Which solvable potential comes closest to the Yukawa (Debye–Hückel) potential?

In the continuum in three dimensions, H = −½∇² + V(r) in atomic units, with V(r) = −e^(−0.05r)/r. With n radial nodes, bound the levels (n = 0, ℓ = 0), (n = 0, ℓ = 1), (n = 0, ℓ = 2) and (n = 2, ℓ = 0) by pointwise comparison with solvable potentials. Errors, in brackets, are relative to the binding energy.

Bounds are rounded outwards (lower ones down, upper ones up). Errors and the gap come from the printed numbers.

Let U be V plus the centrifugal term. If U − W ≥ c everywhere, min–max puts each level above c plus W's level, and U − W ≤ c puts it below. Each c is proved in interval arithmetic, for rounded parameters. Only some of the forms tried are listed. On each side the last is the best, leaving aside any that barely improves on a simpler one. Errors are measured from the middle of the node count's interval.

For n = 0, ℓ = 0, U = −e^(−0.05r)/r, and a validated node count gives −0.4518165 < E < −0.4518164.
- The Coulomb form, W = ½[s(s − 1)/r² − b/r], has the level ½[−b²/(2n + 2s)²]. With s = 1 and b = 2: W = −1/r and U − W ≥ 0, tightest at r = ∞. Adding ½[−(2/2)²] ≈ −0.5000 gives E ≥ −0.500 (11%).
- Kratzer, with s = 0.98 and b = 1.91: W = −0.0098/r² − 0.955/r and U − W ≥ −0.0023, tightest at r ≈ 0.44 and ∞. Adding ½[−(1.91/1.96)²] ≈ −0.4748 gives E ≥ −0.478 (5.8%).
- The Eckart form, W = ½[s(s − 1)α²/sinh²(αr) − bα coth(αr)], has the level ½[−b²/(2n + 2s)² − α²(n + s)²] if b > 2α(n + s)². With α = 0.06, s = 1 and b = 2: W = −0.06 coth(0.06r) and U − W ≥ 0.0499689, tightest at r ≈ 1.3. Adding ½[−(2/2)² − 0.06²] ≈ −0.5018000 gives E ≥ −0.451832 (0.0034%).
- Coulomb, with s = 1 and b = 2: W = −1/r and U − W ≤ 0.05, tightest at r = 0. Adding ½[−(2/2)²] ≈ −0.50000 gives E ≤ −0.4500 (0.40%).
- Eckart, with α = 0.05, s = 1 and b = 2: W = −0.05 coth(0.05r) and U − W ≤ 0.05, tightest at r = 0 and ∞. Adding ½[−(2/2)² − 0.05²] ≈ −0.501250 gives E ≤ −0.45125 (0.13%).
- From above, the search found no gain from moving s away from 1 in the Coulomb form.
The gap is 0.13%. This is how far the two best curves lie from U:
r | 0.28 | 0.67 | 1.3 | 2.4 | 3.8
probability inside r | 2% | 15% | 48% | 86% | 98%
Eckart, below | 0.00002 | 0.00001 | 1×10⁻⁷ | 0.00002 | 0.00011
Eckart, above | 0.00012 | 0.00027 | 0.00051 | 0.00089 | 0.00130

For n = 0, ℓ = 1, U = −e^(−0.05r)/r + 1/r², and a validated node count gives −0.080741 < E < −0.080740.
- Kratzer, with s = 1.74 and b = 1.48: W = 0.6438/r² − 0.74/r and U − W ≥ −0.00078, tightest at r ≈ 2.8 and ∞. Adding ½[−(1.48/3.48)²] ≈ −0.09043 gives E ≥ −0.0913 (13%).
- Eckart, with α = 0.055, s = 2 and b = 2: W = 0.003025/sinh²(0.055r) − 0.055 coth(0.055r) and U − W ≥ 0.050144, tightest at r ≈ 8.0. Adding ½[−(2/4)² − 0.11²] ≈ −0.131050 gives E ≥ −0.08091 (0.21%).
- Coulomb, with s = 2 and b = 1.96: W = 1/r² − 0.98/r and U − W ≤ 0.04034, tightest at r ≈ 4.3. Adding ½[−(1.96/4)²] ≈ −0.12005 gives E ≤ −0.0797 (1.3%).
- Eckart, with α = 0.048, s = 2 and b = 1.99: W = 0.002304/sinh²(0.048r) − 0.04776 coth(0.048r) and U − W ≤ 0.047882, tightest at r ≈ 3.8. Adding ½[−(1.99/4)² − 0.096²] ≈ −0.128361 gives E ≤ −0.08047 (0.34%).

For n = 0, ℓ = 2, U = −e^(−0.05r)/r + 3/r², and a validated node count gives −0.0169156 < E < −0.0169155.
- Eckart, with α = 0.05, s = 2.98 and b = 1.95: W = 0.0073755/sinh²(0.05r) − 0.04875 coth(0.05r) and U − W ≥ 0.0476724, tightest at r ≈ 6.5 and 12. Adding ½[−(1.95/5.96)² − 0.149²] ≈ −0.0646243 gives E ≥ −0.016952 (0.22%).
- Coulomb, with s = 3 and b = 1.82: W = 3/r² − 0.91/r and U − W ≤ 0.03035, tightest at r ≈ 10. Adding ½[−(1.82/6)²] ≈ −0.04601 gives E ≤ −0.0156 (7.8%).
- Eckart, with α = 0.047, s = 3 and b = 1.96: W = 0.006627/sinh²(0.047r) − 0.04606 coth(0.047r) and U − W ≤ 0.046593, tightest at r ≈ 8.8. Adding ½[−(1.96/6)² − 0.141²] ≈ −0.063296 gives E ≤ −0.01670 (1.3%).

For n = 2, ℓ = 0, U = −e^(−0.05r)/r, and a validated node count gives −0.019353 < E < −0.019352.
- Eckart, with α = 0.051, s = 1 and b = 2: W = −0.051 coth(0.051r) and U − W ≥ 0.047699, tightest at r ≈ 15. Adding ½[−(2/6)² − 0.153²] ≈ −0.067260 gives E ≥ −0.01957 (1.1%).
- Coulomb, with s = 1 and b = 1.82: W = −0.91/r and U − W ≤ 0.03035, tightest at r ≈ 10. Adding ½[−(1.82/6)²] ≈ −0.04601 gives E ≤ −0.0156 (19%).
- Eckart, with α = 0.044, s = 1 and b = 1.95: W = −0.0429 coth(0.044r) and U − W ≤ 0.043093, tightest at r ≈ 8.7. Adding ½[−(1.95/6)² − 0.132²] ≈ −0.061525 gives E ≤ −0.01843 (4.8%).

By these comparisons, the step from (n = 0, ℓ = 1) up to (n = 2, ℓ = 0) is between 0.0609 and 0.0625, which proves their order.